Moment hierarchy for the spin-1/2 XXZ model on the trellis lattice with centred squares, J = (1, 1, 1, 1), Δ = 3

Spins 1/2 with Pauli matrices X, Y, Z sit on the infinite trellis lattice with centred squares. Its 2D cell has three sites (A1, A2, B), and A1(1,0) is A1 shifted by (1,0) cells. Each cell's nine bonds form four symmetry classes:
class 1, J₁ = 1: A1–A1(1,0), A2–A2(1,0) (making chains)
class 2, J₂ = 1: A1–A2(0,−1), A1–A2(1,−1) (making chains)
class 3, J₃ = 1: A1–A2 (making dimers)
class 4, J₄ = 1: A1–B, A1–B(1,0), A2–B, A2–B(1,0) (spokes, making one-dimensional strands)
H = Σ J (XᵢXⱼ + YᵢYⱼ + Δ ZᵢZⱼ) counts each bond once, with Δ = 3. Bound the ground-state energy per site, e.

Bounds and proved ranges are rounded outwards (lower ends down, upper ends up). Gaps and percentages come from the printed numbers.

Let t₁, t₂, t₃, t₄ be the means of ⟨XX + YY⟩ over each class and z₁, z₂, z₃, z₄ those of ⟨ZZ⟩ over each class. Then e = (2/3)t₁ + (2/3)t₂ + (1/3)t₃ + (4/3)t₄ + 2z₁ + 2z₂ + z₃ + 4z₄. Averaged over spin rotations about z, a bond has ⟨XX⟩ = ⟨YY⟩ = t/2. One bond splits into blocks with ZZ = −1 and 1, with levels −5, −1, 3. Term by term, e ≥ −3 × 5 = −15.0000.

Any state bounds e from above. These repeat a unit along the given cell vectors, perhaps with commuting or disjoint gates on top, so that interval arithmetic can evaluate them on the infinite lattice.
optimized unit | repeated by | e ≤
twelve unentangled spins | (2,0) (1,−2) | −3.1333
twelve spins with 36 commuting gates exp(−iθSᶻSᶻ), one a bond, in local axes | (2,0) (1,−2) | −3.4924
one 15-site cluster | (3,−1) (2,1) | −3.5531
one 12-site cluster joined by three 4-site gates | (2,0) (1,−2) | −3.6189

The matrix ⟨P†Q⟩ over any list of operators is positive semidefinite in every state. A ground state averaged over symmetries keeps its energy, so entries can be equated under translations and 4 point operations, and many vanish or coincide by spin symmetries and time reversal. Optimizing over the remaining entries, or moments, is a semidefinite program, whose dual certificate is verified in interval arithmetic. Lists are centred on A1 and B, with 1 included, and reach is the sum of an operator's sites' distances from the centre, in bonds. For example, with A1, A1(1,0), A2(0,−1), A2 as sites 0 to 3, the matrix's real part includes
P \ Q | X₀ | X₁ | X₂ | iZ₀Y₂ | iZ₀Y₃
X₀ | 1 | (1/2)t₁ | (1/2)t₂ | (1/2)t₂ | (1/2)t₃
X₁ | (1/2)t₁ | 1 | ⟨X₁X₂⟩ | 0 | 0
X₂ | (1/2)t₂ | ⟨X₁X₂⟩ | 1 | −z₂ | 0
iZ₀Y₂ | (1/2)t₂ | 0 | −z₂ | 1 | ⟨Y₂Y₃⟩
iZ₀Y₃ | (1/2)t₃ | 0 | 0 | ⟨Y₂Y₃⟩ | 1

rung | operators added (how many at each centre) | moments | e ≥ | relative gap to −3.6189 | seconds
1 | X, Y, Z to reach 1 (24+15); H's own bond strings to reach 1 (21+12) | 24 | −5.1531 | 42% | <0.1
2 | X, Y, Z to reach 4 (225+201); H's own bond strings to reach 4 (156+114) | 1194 | −4.8310 | 33% | 2
3 | other Pauli strings on bonds to reach 2 (84+48) | 1317 | −4.3749 | 21% | 2
4 | X, Y, Z to reach 7 (627+609); other Pauli strings on bonds to reach 6 (666+612) | 4383 | −4.3515 | 20% | 59

Starting from rung 3's −4.3749, each group of operators is either dropped or extended by one shell, and the extensions' gains were used to choose rung 4:
operators | e ≥ if dropped | next reach (how many) | moments | e ≥ if extended
X, Y, Z | −4.8309 | 5 (336+321) | 1465 | −4.3638
H's own bond strings | −4.6364 | 5 (264+216) | 2109 | −4.3749
other Pauli strings on bonds | −4.8310 | 3 (216+144) | 1854 | −4.3645
Of the extensions that were run, that of X, Y, Z gains most, 0.0111 or 1.5% of that rung's gap.

Rung 4 raises the −15.0000 found by hand to −4.3515, with a separate certificate that isn't printed. So −4.3515 ≤ e ≤ −3.6189, which is 0.4856 to 1.2182 below the unentangled state's −3.1333. Diagonalizing 12 sites with periods (3,−1) (1,1) gives an uncertified −3.7693. Minimizing and maximizing a mean under rung 3 and e ≤ −3.6189 bounds it too.
symmetry-averaged mean | rung 4, uncertified | best trial state | proved range
t₁ | −0.287 | −0.169 | −1.150 to 0.850
t₂ | −0.479 | −0.285 | −1.149 to 0.563
t₃ | −0.233 | −0.189 | not run
t₄ | −0.572 | −0.431 | not run
z₁ | −0.293 | −0.393 | not run
z₂ | −0.354 | −0.206 | not run
z₃ | −0.293 | −0.394 | not run
z₄ | −0.354 | −0.272 | −0.908 to 0.004
XX on A1–B(1,−1) (2 steps) | 0.179 | not run | −0.657 to 0.717
XX on A1–A2(1,0) (2 steps) | 0.166 | not run | −0.580 to 0.691
XX on A1–A2(2,0) (3 steps) | −0.034 | not run | −0.699 to 0.690
XX on A1–B(0,1) (3 steps) | 0.053 | not run | not run
XX on A1–B(2,1) (4 steps) | 0.047 | not run | not run

At other values of Δ, rung 3 and a state with commuting gates, its repeating unit and angles chosen afresh for each row, give these bounds, beside some of the rung's uncertified means:
Δ | e ≥ | e ≤ | relative gap | z₁ | z₂ | z₃ | z₄ | XX on A1–B(1,−1)
0 | −1.7814 | −1.4491 | 23% | −0.13 | −0.20 | −0.11 | −0.23 | 0.27
1 | −2.4357 | −1.8668 | 30% | −0.21 | −0.25 | −0.20 | −0.33 | 0.20
2 | −3.3765 | −2.5951 | 30% | −0.29 | −0.34 | −0.29 | −0.36 | 0.18
4 | −5.3750 | −4.3649 | 23% | −0.30 | −0.35 | −0.30 | −0.35 | 0.18
5 | −6.3749 | −5.3120 | 20% | −0.30 | −0.35 | −0.30 | −0.35 | 0.18
7 | −8.3749 | −7.2410 | 16% | −0.30 | −0.35 | −0.30 | −0.35 | 0.18